Ground-state positivity for an Ising model with transverse fields on some sites on an open chain of three sites

Each site has a spin ½ with Pauli matrices X, Y, Z, and a string is a product of these. Without a trial state, bound ⟨O⟩ from below in every ground state, for
  (a) H = 2Z₁Z₂ + 2Z₂Z₃ − 3X₂ − 2X₃
    O = −Z₁Z₂
  (b) H = 3Z₁Z₂ + Z₂Z₃ − 2X₁ − 2X₂
    O = X₂
  (c) H = Z₁Z₂ + Z₂Z₃ − 4X₁ − 2X₂
    O = X₂

Lower bounds are rounded down. Percentages come from the rounded numbers as printed.

(a) No operator A can lower a ground state's energy E₀, so ⟨A†[H, A]⟩ = ⟨A†(H − E₀)A⟩ ≥ 0. Write Re for the Hermitian part. Squares have nonnegative means in any state. A commutator with H has mean 0 in any eigenstate. Take
  A₁ = 7X₁ − 4iY₁Z₂ − X₁X₂
    [H, A₁] = 28iY₁Z₂ − 16X₁ + 24Y₁Y₂ − 4iX₁Y₂Z₃
    Re(A₁†[H, A₁]) = −224 − 236Z₁Z₂ − 4Z₂Z₃ + 112X₂ − 16Z₁X₂Z₃
  A₂ = 7X₂ − 3iZ₁Y₂ − 2iY₂Z₃
    [H, A₂] = 28iZ₁Y₂ − 20X₂ − 20Z₁X₂Z₃ + 28iY₂Z₃ − 18Z₁Z₂ − 12Z₂Z₃ + 8Y₂Y₃
    Re(A₂†[H, A₂]) = −280 − 296Z₁Z₂ − 280Z₁Z₃ − 296Z₂Z₃ + 78X₂ + 16X₃ + 72Z₁X₂Z₃
  A₃ = 8 + 5Z₁Z₂ + 3Z₂Z₃ − 6X₂ + 2Z₁Z₃
    A₃² = 138 + 92Z₁Z₂ + 68Z₂Z₃ − 96X₂ + 62Z₁Z₃ − 24Z₁X₂Z₃
  i[H, Z₁Y₂]/2 = 2X₂ + 2Z₁X₂Z₃ + 3Z₁Z₂, whose mean is 0
Let W = 5Re(A₁†[H, A₁]) + 2Re(A₂†[H, A₂]) + 9A₃² + 75(i[H, Z₁Y₂]/2), and compare it with O term by term:
operator | coefficient in W | in 719·O
Z₁Z₂ | 5·(−236) + 2·(−296) + 9·92 + 75·3 = −719 | −719
Z₂Z₃ | 5·(−4) + 2·(−296) + 9·68 = 0 | 0
X₂ | 5·112 + 2·78 + 9·(−96) + 75·2 = 2 | 0
Z₁X₂Z₃ | 5·(−16) + 2·72 + 9·(−24) + 75·2 = −2 | 0
Z₁Z₃ | 2·(−280) + 9·62 = −2 | 0
X₃ | 2·16 = 32 | 0
1 | 5·(−224) + 2·(−280) + 9·138 = −438 | 0
So 719·O = W + 438 − 2X₂ + 2Z₁X₂Z₃ + 2Z₁Z₃ − 32X₃. As ⟨W⟩ ≥ 0 and no string's mean exceeds 1 in size, ⟨O⟩ ≥ (438 − 2 − 2 − 2 − 32)/719 = 400/719 ≥ 0.5563.

Numerically (uncertified) the least mean is 0.644, of which the bound proves 86%.

(b) Take
  A₁ = 9Z₂ − 4iY₂
    [H, A₁] = −24Z₁X₂ − 8X₂Z₃ + 36iY₂ − 16Z₂
    Re(A₁†[H, A₁]) = −288 − 96Z₁Z₂ − 32Z₂Z₃ + 388X₂
  A₂ = 6 + 5Z₁Z₂ + Z₂Z₃ − 2iZ₁Y₂
    A₂†A₂ = 66 + 60Z₁Z₂ + 12Z₂Z₃ + 10Z₁Z₃ − 20X₂ − 4Z₁X₂Z₃
  i[H, Y₂Z₃]/2 = 3Z₁X₂Z₃ + X₂ + 2Z₂Z₃, whose mean is 0
Let W = 2Re(A₁†[H, A₁]) + 3A₂†A₂ + 4(i[H, Y₂Z₃]/2):
operator | in W | in 720·O
X₂ | 2·388 + 3·(−20) + 4 = 720 | 720
Z₁Z₂ | 2·(−96) + 3·60 = −12 | 0
Z₂Z₃ | 2·(−32) + 3·12 + 4·2 = −20 | 0
Z₁Z₃ | 3·10 = 30 | 0
Z₁X₂Z₃ | 3·(−4) + 4·3 = 0 | 0
1 | 2·(−288) + 3·66 = −378 | 0
So 720·O = W + 378 + 12Z₁Z₂ + 20Z₂Z₃ − 30Z₁Z₃. Thus ⟨O⟩ ≥ (378 − 12 − 20 − 30)/720 = 79/180 ≥ 0.4388.

Numerically the least mean is 0.650, of which the bound proves 68%.

(c) Take
  A₁ = 4Z₂ − 3iY₂
    [H, A₁] = −6Z₁X₂ − 6X₂Z₃ + 16iY₂ − 12Z₂
    Re(A₁†[H, A₁]) = −96 − 18Z₁Z₂ − 18Z₂Z₃ + 100X₂
  A₂ = 3Z₂ − 2iY₂ + Z₁ + Z₃
    A₂†A₂ = 15 − 12X₂ + 6Z₁Z₂ + 6Z₂Z₃ + 2Z₁Z₃
Let W = Re(A₁†[H, A₁]) + 3A₂†A₂:
operator | in W | in 64·O
X₂ | 100 + 3·(−12) = 64 | 64
Z₁Z₂ | −18 + 3·6 = 0 | 0
Z₂Z₃ | −18 + 3·6 = 0 | 0
Z₁Z₃ | 3·2 = 6 | 0
1 | −96 + 3·15 = −51 | 0
So 64·O = W + 51 − 6Z₁Z₃. Thus ⟨O⟩ ≥ (51 − 6)/64 = 45/64 ≥ 0.7031.

Numerically the least mean is 0.878, of which the bound proves 80%.